Building a superpotential for a harmonic trap with a Gaussian dimple, one function at a time

In the continuum in three dimensions, H = −½∇² + V(r) (ħ = 1, unit mass), with V(r) = r²/2 − 5e^(−2r²). Bound the lowest level E with ℓ = 0 and with ℓ = 1 by factorizing H. Errors are relative to the kinetic energy.

Bounds are rounded outwards (lower ones down, upper ones up). Errors come from the printed numbers, unless stated otherwise.

For ℓ = 0 and any φ(r), let A = d/dr − 1/r + φ. On reduced radial functions H = ½A†A + L, where L = V + ½(φ′ + 2φ/r − φ²), so E ≥ inf L (Barta), as A†A ≥ 0. If the solution of Au = 0 has a finite norm and energy, it gives the upper bound ⟨L⟩. Maximizing inf L is a convex problem. Of 33 candidate terms, each step adds the one that does best and can be rounded and proved in interval arithmetic, with near ties going to the shorter formula. A few of the others, picked by rank, are compared with it, using unrounded and uncertified optima. The tables give each step's bounds, L at a few radii, and the time to round and prove the lower bound. Errors are measured from the middle of the node count's interval.

1. Alone, r e^(−0.5r) leaves an error of 16%. Using r/(1 + r²) instead would make it about the same, and using r/√(0.25 + r²) instead would make it 1.2 times as large. With φ = 3.52r e^(−0.5r), L = 0.5r² + 5.28e^(−0.5r) − 0.88r e^(−0.5r) − 6.1952r²e^(−r) − 5e^(−2r²) ≥ −0.23, tightest at r ≈ 0.29 and 1.7.
2. Adding r e^(−r²) removes 83% of the error. That gain would be 95% as large with r/(1 + r²), 33% with 1/(2 + r) and 3.9% with √r. With φ = 3r e^(−0.5r) + 0.81r e^(−r²), L = 0.5r² + 4.5e^(−0.5r) − 0.75r e^(−0.5r) − 4.5r²e^(−r) + 1.215e^(−r²) − 0.81r²e^(−r²) − 2.43r²e^(−r(0.5 + r)) − 5e^(−2r²) − 0.32805r²e^(−2r²) ≥ −0.01, tightest at r ≈ 0.55 and 1.2.
3. Adding r removes 72% of the error. That gain would be 75% as large with r/√(1 + r²), under 1% with √(2 + r) and under 1% with a constant. With φ = 1.15r e^(−0.5r) + 1.48r e^(−r²) + 0.895r, L = 1.3425 + 0.0994875r² + 1.725e^(−0.5r) − 0.2875r e^(−0.5r) − 1.02925r²e^(−0.5r) − 0.66125r²e^(−r) + 2.22e^(−r²) − 2.8046r²e^(−r²) − 1.702r²e^(−r(0.5 + r)) − 5e^(−2r²) − 1.0952r²e^(−2r²) ≥ 0.023, tightest at r ≈ 0.53 and 1.1.
4. Adding r/√(0.04 + r²) removes 48% of the error. That gain would be 96% as large with r/(0.04 + r²). With φ = 1.1r e^(−0.5r) + 1.563r e^(−r²) + 0.924r − 0.0404r/√(0.04 + r²), φ′ = 0.55(2 − r)e^(−0.5r) + 1.563(1 − 2r²)e^(−r²) + 0.924 − 0.202/(1 + 25r²)^(3/2) and L ≥ 0.029, tightest at r ≈ 0.43 and 1.0.

A validated node count gives 0.0355979 < E < 0.0355980, with a kinetic energy near 1.65.
step | lower | error | upper | error | L(0.1) | L(0.4) | L(0.71) | L(1.1) | L(2) | time
1 | −0.23 | 16% | u ∉ L² | – | −0.01 | −0.18 | 0.16 | 0.15 | −0.06 | 10 ms
2 | −0.01 | 2.8% | u ∉ L² | – | 0.441 | 0.021 | 0.002 | −0.003 | 0.563 | 20 ms
3 | 0.023 | 0.76% | 0.035630 | 0.0019% | 0.184 | 0.032 | 0.029 | 0.024 | 0.077 | 60 ms
4 | 0.029 | 0.40% | 0.035665 | 0.0041% | 0.0304 | 0.0294 | 0.0334 | 0.0298 | 0.1210 | 0.1 s

Refitting without one term multiplies the final unrounded error by 27 (r e^(−0.5r)), 11 (r e^(−r²)), 4.2 (r) and 1.8 (r/√(0.04 + r²)). At step 4 the dual optimum (uncertified), the lowest-energy distribution that these terms can't rule out, puts probabilities 0.0095, 0.4538, 0.5314 and 0.0053 at r ≈ 0.117, 0.407, 1.06 and 2.82. Its ⟨r⟩ ≈ 0.764 and ⟨V⟩ ≈ −1.60 compare with the true 0.762 and −1.61.

For ℓ = 1, L = V + ½(φ′ + 4φ/r − φ²).

1. Alone, √(1 + r) leaves an error of 7.2%. Using r/√(0.25 + r²) instead would make it 1.1 times as large, and using a constant instead would make it 2.0 times as large. With φ = 1.25√(1 + r), L = −0.78125 − 0.78125r + 0.5r² + 2.5√(1 + r)/r + 0.3125/√(1 + r) − 5e^(−2r²) ≥ 1.92, tightest at r ≈ 0.72 and 1.7. Here u = r² exp(−5(1 + r)^(3/2)/6).
2. Adding r e^(−4r²) removes 16% of the error. That gain would be 38% as large with r/√(0.25 + r²). With φ = 1.234√(1 + r) − 0.7r e^(−4r²), L = −0.761378 − 0.761378r + 0.5r² + 2.468√(1 + r)/r + 0.3085/√(1 + r) − 5e^(−2r²) + 0.8638r√(1 + r)e^(−4r²) − 1.75e^(−4r²) + 2.8r²e^(−4r²) − 0.245r²e^(−8r²) ≥ 1.94, tightest at r ≈ 0.62 and 1.7. Here u = r² exp(−617(1 + r)^(3/2)/750 − 0.0875e^(−4r²)).
3. Adding r e^(−0.5r) removes 45% of the error. That gain would be 88% as large with r/(4 + r²). With φ = 2.1√(1 + r) − 2r e^(−4r²) − 1.94r e^(−0.5r), φ′ = 1.05/√(1 + r) + (16r² − 2)e^(−4r²) + 0.97(r − 2)e^(−0.5r) and L ≥ 1.988, tightest at r ≈ 1.3.

A validated node count gives 2.04684 < E < 2.04685, with a kinetic energy near 1.75.
step | lower | error | upper | error | L(0.3) | L(0.79) | L(1.2) | L(1.8) | L(3) | time
1 | 1.92 | 7.2% | 2.060 | 0.75% | 4.63 | 1.95 | 2.02 | 1.94 | 3.20 | 10 ms
2 | 1.94 | 6.1% | 2.0559 | 0.52% | 3.68 | 2.00 | 2.03 | 1.96 | 3.25 | 30 ms
3 | 1.988 | 3.4% | 2.0534 | 0.37% | 4.169 | 2.016 | 1.989 | 2.021 | 2.596 | 40 ms

At step 3 the dual optimum (uncertified), the lowest-energy distribution that these terms can't rule out, puts probabilities 0.16 and 0.84 at r ≈ 0.607 and 1.36. Its ⟨r⟩ ≈ 1.24 and ⟨V⟩ ≈ 0.320 compare with the true 1.28 and 0.301.

These factorizations alone put the excitation energy between 1.952 and 2.025.